Where Temple's bound loses for ¹Σ⁺, ³Σ⁺ and ³Π in two electrons on three charges 3/2 (line with spacings R and 3R/2, R = 1 bohr)

Two electrons move in the continuum around fixed point charges: X(1), X(2) and X(3) lie on a line in that order, with spacings R and 3R/2, where R = 1. In atomic units Ĥ = h₁ + h₂ + 1/r₁₂, with h = −∇²/2 − (3/2)/r_X(1) − (3/2)/r_X(2) − (3/2)/r_X(3). Energies omit the Coulomb energy among the centres, (9/4)/1 + (9/4)/1.5 + (9/4)/2.5 = 4.65. The point group is C∞v, of whose rotations about the z axis only multiples of 45° are used to sort the states. In each of the sectors ¹Σ⁺ (totally symmetric), ³Σ⁺ and ³Π (transforming like x), the levels are E₀ ≤ E₁ ≤ …, with each multiplet counted once. How is a trial function's residual spread over kinetic energy, and what does weighting it gain?

Bounds are rounded outwards (lower ones and ρ down, upper ones up), and gaps and percentages come from the printed numbers. Gaps, w and w·m are rounded up, and shares of ‖r‖² down.

Certified lower bounds on the levels of h include −3.647 (1σ), −2.666 (2σ), −1.815 (3σ), −1.707 (1π), −1.321 (4σ), −1.129 (2π) and −0.871 (3π). Their sums bound the levels of Ĥ, as the repulsion is positive. Bazley's projection, 1/r₁₂ ≥ (Q r₁₂ Q)⁻¹ with Q spanned by the pairs of 43 orbitals, restores part of it:

sector | some low configurations without repulsion | Bazley's E₀ ≥ | Bazley's E₁ ≥
¹Σ⁺ | (1σ)² −7.294, 1σ 2σ −6.313, 1σ 3σ −5.462 | −6.359 | −5.548
³Σ⁺ | 1σ 2σ −6.313, 1σ 3σ −5.462, 1σ 4σ −4.968 | −5.770 | −4.885
³Π | 1σ 1π −5.354, 1σ 2π −4.776, 1σ 3π −4.518 | −4.815 | −4.369

For a normalized ψ of K symmetrized correlated Gaussians, λ = ⟨Ĥ⟩ is an upper bound and r = (Ĥ − λ)ψ is the residual. If λ < ρ ≤ E₁, then (Ĥ − E₀)(Ĥ − ρ) ≥ 0, which gives Temple's E₀ ≥ λ − ‖r‖²/(ρ − λ). Even with half its kinetic energy, h is certified to stay above −5.1. So with T the electrons' kinetic energy and any s > 0, Ĥ + c ≥ (T + s)/2 for c = 10.2 + s/2. Dividing the product by Ĥ + c discounts the residual's short wavelengths, and gives the weighted bound E₀ ≥ λ − μ(ρ + c)/(ρ − λ) for a certified μ ≥ 2⟨r|(T + s)⁻¹|r⟩. Both norms are rounded up far enough to cover the rounding of λ.

Both norms come from m(t) = ⟨r|exp(−tT)|r⟩, in which kinetic energies above about 1/t are damped: ‖r‖² = m(0), and μ must be at least 2∫exp(−st)m(t)dt over t > 0. That integrand is convex, so trapezoids overestimate it, and any μ ≥ Σ w·m will do. The weight w is exp(−st) times the lengths of the intervals beside t, with 2/s for the unbounded one. Each sector's first table has m for several bases, and that sum for the largest, all rounded up. Its second compares some smaller bases' gaps with their error, estimated by the height δ of their λ above the best one.

¹Σ⁺ has ρ = −5.548, s = 2 and c = 11.2:

t | m, K = 16 | m, K = 64 | m, K = 256 | w | w·m
0 | 2.06 | 0.510 | 0.0608 | 5.00×10⁻⁶ | 3.04×10⁻⁷
5×10⁻⁶ | not computed | not computed | 0.00720 | 2.00×10⁻⁵ | 1.44×10⁻⁷
2×10⁻⁵ | not computed | not computed | 0.00265 | 9.50×10⁻⁵ | 2.52×10⁻⁷
0.0001 | not computed | 0.121 | 0.000771 | 0.000480 | 3.71×10⁻⁷
0.0005 | 1.02 | 0.0383 | 0.000257 | 0.00190 | 4.89×10⁻⁷
0.002 | 0.512 | 0.0138 | 0.000102 | 0.00947 | 9.66×10⁻⁷
0.01 | 0.160 | 0.00389 | 3.11×10⁻⁵ | 0.0471 | 1.47×10⁻⁶
0.05 | 0.0387 | 0.000743 | 5.67×10⁻⁶ | 0.172 | 9.76×10⁻⁷
0.2 | 0.00598 | 9.94×10⁻⁵ | 7.78×10⁻⁷ | 0.637 | 4.96×10⁻⁷
1 | 0.000273 | 7.74×10⁻⁶ | 4.65×10⁻⁸ | 0.244 | 1.14×10⁻⁸

The sum is at most 5.48×10⁻⁶. With μ = 5.48×10⁻⁶ and λ = −6.3178091 the gap is 5.48×10⁻⁶·5.652/0.7698091 ≤ 0.0000403, against Temple's 0.0608/0.7698091 ≤ 0.0790. So E₀ ∈ [−6.3178494, −6.3178091].

K | λ | δ | ‖r‖² | μ | Temple gap/δ | weighted gap/δ
4 | −6.214 | 0.104 | 4.25 | 0.192 | 61 | 16
8 | −6.276 | 0.0418 | 3.22 | 0.0887 | 106 | 16
16 | −6.306 | 0.0118 | 2.06 | 0.0259 | 230 | 16
32 | −6.3158 | 0.00201 | 1.06 | 0.00527 | 687 | 19
64 | −6.31754 | 0.000269 | 0.510 | 0.000690 | 2464 | 19

³Σ⁺ has ρ = −4.885, s = 2 and c = 11.2:

t | m, K = 16 | m, K = 64 | m, K = 256 | w | w·m
0 | 2.10 | 0.434 | 0.0713 | 5.00×10⁻⁶ | 3.57×10⁻⁷
5×10⁻⁶ | not computed | not computed | 0.00764 | 2.00×10⁻⁵ | 1.53×10⁻⁷
2×10⁻⁵ | not computed | not computed | 0.00263 | 9.50×10⁻⁵ | 2.50×10⁻⁷
0.0001 | not computed | 0.0829 | 0.000849 | 0.000480 | 4.08×10⁻⁷
0.0005 | 1.05 | 0.0294 | 0.000284 | 0.00190 | 5.40×10⁻⁷
0.002 | 0.504 | 0.0118 | 0.000114 | 0.00947 | 1.08×10⁻⁶
0.01 | 0.128 | 0.00293 | 3.20×10⁻⁵ | 0.0471 | 1.51×10⁻⁶
0.05 | 0.0296 | 0.000522 | 5.21×10⁻⁶ | 0.172 | 8.97×10⁻⁷
0.2 | 0.00485 | 7.20×10⁻⁵ | 6.47×10⁻⁷ | 0.637 | 4.13×10⁻⁷
1 | 0.000262 | 5.57×10⁻⁶ | 3.45×10⁻⁸ | 0.244 | 8.42×10⁻⁹

The sum is at most 5.62×10⁻⁶. With μ = 5.62×10⁻⁶ and λ = −5.7620871 the gap is 5.62×10⁻⁶·6.315/0.8770871 ≤ 0.0000405, against Temple's 0.0713/0.8770871 ≤ 0.0813. So E₀ ∈ [−5.7621276, −5.7620871].

K | λ | δ | ‖r‖² | μ | Temple gap/δ | weighted gap/δ
4 | −5.642 | 0.120 | 4.19 | 0.187 | 46 | 13
8 | −5.725 | 0.0371 | 2.93 | 0.0699 | 94 | 14
16 | −5.752 | 0.0101 | 2.10 | 0.0222 | 240 | 16
32 | −5.7603 | 0.00179 | 1.03 | 0.00440 | 657 | 18
64 | −5.76189 | 0.000197 | 0.434 | 0.000527 | 2512 | 19

³Π has ρ = −4.369, s = 2 and c = 11.2 (its Gaussians also reach ³Φ, which Bazley's bound puts above −4.127):

t | m, K = 16 | m, K = 64 | m, K = 256 | w | w·m
0 | 0.911 | 0.247 | 0.0489 | 2.00×10⁻⁵ | 9.78×10⁻⁷
2×10⁻⁵ | not computed | not computed | 0.00312 | 0.000100 | 3.12×10⁻⁷
0.0001 | not computed | 0.0501 | 0.00132 | 0.000480 | 6.34×10⁻⁷
0.0005 | not computed | 0.0184 | 0.000589 | 0.00190 | 1.12×10⁻⁶
0.002 | 0.163 | 0.00723 | 0.000295 | 0.00947 | 2.80×10⁻⁶
0.01 | 0.0647 | 0.00265 | 0.000117 | 0.0471 | 5.52×10⁻⁶
0.05 | 0.0212 | 0.000677 | 3.29×10⁻⁵ | 0.172 | 5.66×10⁻⁶
0.2 | 0.00436 | 0.000126 | 5.71×10⁻⁶ | 0.637 | 3.64×10⁻⁶
1 | 0.000248 | 1.12×10⁻⁵ | 3.15×10⁻⁷ | 0.244 | 7.69×10⁻⁸

The sum is at most 2.08×10⁻⁵. With μ = 2.08×10⁻⁵ and λ = −4.806547 the gap is 2.08×10⁻⁵·6.831/0.437547 ≤ 0.000325, against Temple's 0.0489/0.437547 ≤ 0.112. So E₀ ∈ [−4.806872, −4.806547].

K | λ | δ | ‖r‖² | μ | Temple gap/δ | weighted gap/δ
1 | −4.525 | 0.282 | 2.82 | 0.402 | 64 | 62
2 | −4.612 | 0.195 | 2.45 | 0.258 | 52 | 37
4 | −4.738 | 0.0685 | 2.26 | 0.107 | 89 | 29
8 | −4.782 | 0.0245 | 1.50 | 0.0365 | 148 | 25
32 | −4.8053 | 0.00125 | 0.517 | 0.00272 | 948 | 34

At most 2.72 m(t) of ‖r‖² can lie at kinetic energies T < 1/t, so the rest lies higher. That share is shown for the largest basis, using a lower bound on its ‖r‖². The table also gives the factors by which the error and the two norms fall as K grows, and the enclosure's width relative to the ionization energy (the ion's ground energy, from a separate trial function, less this level's upper bound: −3.645 + 6.317 = 2.672 for ¹Σ⁺, −3.645 + 5.762 = 2.117 for ³Σ⁺, −3.645 + 4.806 = 1.161 for ³Π).

sector | share of ‖r‖² | K | δ falls by | μ by | ‖r‖² by | width | seconds for the largest basis
¹Σ⁺ | 1 − 2.72·0.00265/0.0607 ≥ 88% at T > 50000 | 16 → 64 | 44 | 38 | 4.0 | 0.0015% | 41
³Σ⁺ | 1 − 2.72·0.00764/0.0711 ≥ 70% at T > 200000 | 16 → 64 | 51 | 42 | 4.8 | 0.0019% | 34
³Π | 1 − 2.72·0.00312/0.0485 ≥ 82% at T > 50000 | 4 → 32 | 55 | 39 | 4.4 | 0.028% | 61